Bounds from concavity in the attractive Hubbard model on a chain with four-rings and four sites per cell at n = 1

Spin-½ electrons move on an infinite one-dimensional lattice with sites A, B, C and D in each cell. Each cell's bonds, with the far end's cell offset in brackets, are of five types:
  α: A–B, C–D(1)
  β: A–D
  γ: B–C
  δ: A–D(1)
  ζ: D–A(1)
Coordination numbers are 4 for A and D, and 2 for B and C.

  H = −Σ_bonds t T_ij + Σ_sites (U/2) q_i²,

with T_ij = Σ_σ (c†_iσ c_jσ + h.c.) and q_i = n_i − 1. Here t = 1 and U = −1. There is n = 1 electron per site, and e is the ground-state energy per site. What do energy bounds at other values of U prove about w = ⟨∂H/∂U⟩ per site, in any ground state at U = −1?

Bounds on e and w are rounded outwards (lower ones down, upper ones up). Gaps come from the printed numbers.

Here w = 0.25⟨q_i² on A and D⟩ + 0.25⟨q_i² on B and C⟩, averaged over equivalent terms. The ground state at U = −1 is a trial state at any other U, so e(U) ≤ e(−1) + (U + 1)w. A lower bound at a larger U therefore limits w from below, and one at a smaller U from above.

Lower bounds come from Anderson's argument. In a symmetry-averaged state equivalent terms have equal means, so one cell of H has the same mean as any cluster operator h with the same total coefficient for each type of term. That mean is at least the lowest level of h over all particle numbers, or the sum of these if several clusters share h. The equivalent sites are A ~ D and B ~ C. The coefficients are optimized on the sites A0 B0 C0 D1 (I) and A0 D0 A1 D1 (II), and then on D0 A1 B1 C1 D1 A2 D2 A3, there with T_ij and S_i·S_j allowed on further pairs (S_i the spin at i), in 6 s a point. Sites are named by position, so B1 is site B of cell 1. Upper bounds are from matrix-product states of bond dimension up to 56. The gap between the two is given relative to the energy that the upper bound gains over uncorrelated sites, filled at random so as to minimize just the on-site terms.

At U = −1, with sites numbered from 1 as listed, the coefficients on four sites round to
  h on I = −2(T_12 + T_34)/2 − T_23 − 0.76 T_14 + 0.02(q_1² + q_4²)/2 − (q_2² + q_3²)/2.
  h on II = −(T_12 + T_34)/2 − 0.24 T_14 − T_23 + 0.06(q_1² + q_4²)/2 − 1.08(q_2² + q_3²)/2.
With 0, 1, 2, … electrons the lowest levels are about −0.98, −2.62, −4.39, −4.43, −4.561, −4.43, −4.39, −2.62, −0.98 on I; −1.02, −1.89, −3.056, −3.060, −3.070, −3.060, −3.056, −1.89, −1.02 on II. The proved minima give e ≥ [−4.5612 − 3.0697]/4 ≥ −1.908. A separate certificate, not shown, has less rounded coefficients, and its own minima over all particle numbers give −1.907.

At U = −2, the coefficients on four sites round to
  h on I = −2(T_12 + T_34)/2 − T_23 − 0.79 T_14 − 0.15(q_1² + q_4²)/2 − 2(q_2² + q_3²)/2.
  h on II = −(T_12 + T_34)/2 − 0.21 T_14 − T_23 + 0.1(q_1² + q_4²)/2 − 1.95(q_2² + q_3²)/2.
The levels are about −2.15, −3.57, −5.21, −5.12, −5.320, −5.12, −5.21, −3.57, −2.15 on I; −1.85, −2.51, −3.568, −3.591, −3.603, −3.591, −3.568, −2.51, −1.85 on II. The proved minima give e ≥ [−5.3196 − 3.6030]/4 ≥ −2.231. A separate certificate with less rounded coefficients gives −2.230.

The table's other lower bounds, including all those on 8 sites, come from separate certificates that are not shown. Unless stated otherwise, what follows uses the better lower bound in each row.
U | lower bound, 4 sites | lower bound, 8 sites | upper bound | uncorrelated sites | gap
−4 | −2.985 | −2.796 | – | – | –
−3 | −2.594 | −2.435 | – | – | –
−2 | −2.230 | −2.105 | −1.973 | −1.000 | 14%
−1.5 | −2.062 | −1.953 | – | – | –
−1 | −1.907 | −1.808 | −1.671 | −0.500 | 12%
−0.75 | −1.834 | −1.739 | – | – | –
−0.5 | −1.764 | −1.671 | −1.534 | −0.250 | 11%
−0.25 | −1.697 | −1.606 | – | – | –
0 | −1.633 | −1.543 | – | – | –

The chords from U = −1 are:
  to −4: w ≤ (−1.671 + 2.796)/3 ≤ 0.375
  to −3: w ≤ (−1.671 + 2.435)/2 ≤ 0.382
  to −2: w ≤ (−1.671 + 2.105) ≤ 0.434
  to −1.5: w ≤ (−1.671 + 1.953)/0.5 ≤ 0.564
  to −0.75: w ≥ (−1.739 + 1.671)/0.25 ≥ −0.272
  to −0.5: w ≥ (−1.671 + 1.671)/0.5 ≥ 0.000
  to −0.25: w ≥ (−1.606 + 1.671)/0.75 ≥ 0.086
  to 0: w ≥ (−1.543 + 1.671) ≥ 0.128
So 0.128 ≤ w ≤ 0.375, from U = 0 and −4. The trial state has 0.284 (uncertified). With four sites the range is 0.038 to 0.438. The short chord to −0.75 is not the best, and over so small a step the gap 0.137 amounts to 0.55 in w.

At U = −2 the best chords go to 0 and −4: w ≥ (−1.543 + 1.973)/2 ≥ 0.215 and w ≤ (−1.973 + 2.796)/2 ≤ 0.412, against 0.323 in the trial state.
At U = −0.5 the best chords go to 0 and −3: w ≥ (−1.543 + 1.534)/0.5 ≥ −0.018 and w ≤ (−1.534 + 2.435)/2.5 ≤ 0.361, against 0.267 in the trial state.
These two ranges overlap, so they do not prove that w changes at all. Concavity also fills in the table: e(−0.875) is at least the average of −1.808 and −1.739, so at least −1.774, and at most −1.671 + 0.125 × (0.375) ≤ −1.624.